Weighted clusters for the spin-1/2 Heisenberg model on the bond-decorated triangular lattice

Spins 1/2 sit on the infinite triangular lattice with an extra site on every bond. Its 2D cell has four sites (A, B1 to B3), and B1(1,−1) is B1 shifted by (1,−1) cells. Each cell's six bonds are equivalent, with J = 1: A–B1, A–B1(1,−1), A–B2, A–B2(0,1), A–B3, A–B3(−1,0).
H = Σ J Sᵢ·Sⱼ counts each bond once, with ħ = 1. Bound the ground-state energy per site, e.

Bounds are rounded outwards (lower ones down, upper ones up), and a tiny safety margin can shift even round values. Gaps and percentages come from the printed numbers.

Let c be the mean of ⟨S·S⟩ over the bonds. Then e = 1.5 c. Adding angular momenta shows 6c ≥ −2 on a six-arm star (A, B1, B2, B3, B2(0,1), B3(−1,0), B1(1,−1)). Multiplying by 0.25 gives e ≥ −0.5000.

Any state bounds e from above. These repeat a unit along the given cell vectors, perhaps with commuting or disjoint gates on top, so that interval arithmetic can evaluate them on the infinite lattice.
optimized unit | repeated by | e ≤
four unentangled spins | (1,0) (0,1) | −0.375 + 10⁻⁶
four spins with 6 commuting gates exp(−iθSᶻSᶻ), one a bond, in local axes | (1,0) (0,1) | −0.4801
one 16-site cluster | (2,0) (0,2) | −0.4560
one 16-site cluster joined by four 4-site gates | (2,−2) (1,1) | −0.4852

For Anderson's cluster bound, spread one cell's total coupling, 6 for c, over the matching terms in a cluster, to make an operator W. Averaged over its symmetry copies, ⟨W⟩ = 4e in the ground state, so e ≥ λ/4 for its lowest eigenvalue λ. The weights can be tuned, and other terms added with weights that cancel over equivalent places, since neither changes that average. These are six of 49 clusters tried with tuned weights, each the best trade-off of bound and simplicity in its size range, except V, picked as a weaker contrast:
I, A with four of its six neighbours: A, B1, B1(1,−1), B2, B3
II, A with its six neighbours: A, B1, B2, B3, B2(0,1), B3(−1,0), B1(1,−1)
III, A with its six neighbours and three further sites: A, B1, B1(1,−1), B2, B3, B2(0,1), B3(−1,0), A(1,−1), A(−1,0), A(0,1)
IV, B1 with its two neighbours and ten further sites: B1, A, A(−1,1), B1(1,−1), B1(−1,1), B2(0,1), B3(−1,0), B2(−1,1), B3(−1,1), B2, B3, B2(−1,2), B3(−2,1)
V, A with its six neighbours and six further sites: A, B1, B2, B3, B2(0,1), B3(−1,0), B1(1,−1), A(1,0), A(−1,0), A(0,1), A(0,−1), A(1,−1), A(−1,1)
VI, B1 with its two neighbours and twelve further sites: B1, A, A(−1,1), B1(1,−1), B1(−1,1), B2(0,1), B3(−1,0), B2(−1,1), B3(−1,1), A(−1,0), A(0,1), B2, B3, B2(−1,2), B3(−2,1)

The table has certified lower bounds on e, with the number of free weights in brackets. The gap is from a row's best bound to the best trial state's energy, relative to that energy's magnitude, 0.4852.
cluster | sites | bonds | equal weights | tuned weights | added pair terms | added four-site terms | gap | seconds
I | 5 | 4 | −0.5626 | −0.5626 (2) | −0.5626 (3) | −0.5626 (4) | 16% | <0.1
II | 7 | 6 | −0.5001 | none free | none free | none free | 3.1% | <0.1
III | 10 | 9 | −0.6302 | −0.5001 (2) | −0.5001 (3) | −0.5001 (11) | 3.1% | 0.3
IV | 13 | 12 | −0.4979 | −0.4972 (3) | −0.4893 (12) | not run | 0.85% | 0.7
V | 13 | 12 | −0.6801 | −0.4999 (1) | −0.4998 (2) | −0.4997 (5) | 3.0% | 1
VI | 15 | 16 | −0.5373 | −0.4967 (4) | −0.4885 (19) | not run | 0.68% | 17
On VI, tuned weights close 78% of the gap from −0.5373 and added pair terms 16%.

Number the sites of II from 1 to 7. Equal weights put 1 for c on 1–2, 1–3, 1–4, 1–5, 1–6, 1–7. For total Sᶻ = 1/2, 3/2, 5/2, 7/2, W's lowest levels are −2.0000, −2.0000, −2.0000, 1.5000. Interval Cholesky factorization proves W ≥ −2.0001, so e ≥ −0.5001.

The best lower bound is the table's entry for VI with added pair terms, whose certificate isn't printed. So −0.4885 ≤ e ≤ −0.4852, which is 0.1102 to 0.1135 below the unentangled state's −0.375. Quantum Monte Carlo on 896 sites at temperature 1/40 gives an uncertified −0.4860 ± 0.0001, 76% of the way from the lower bound to the upper.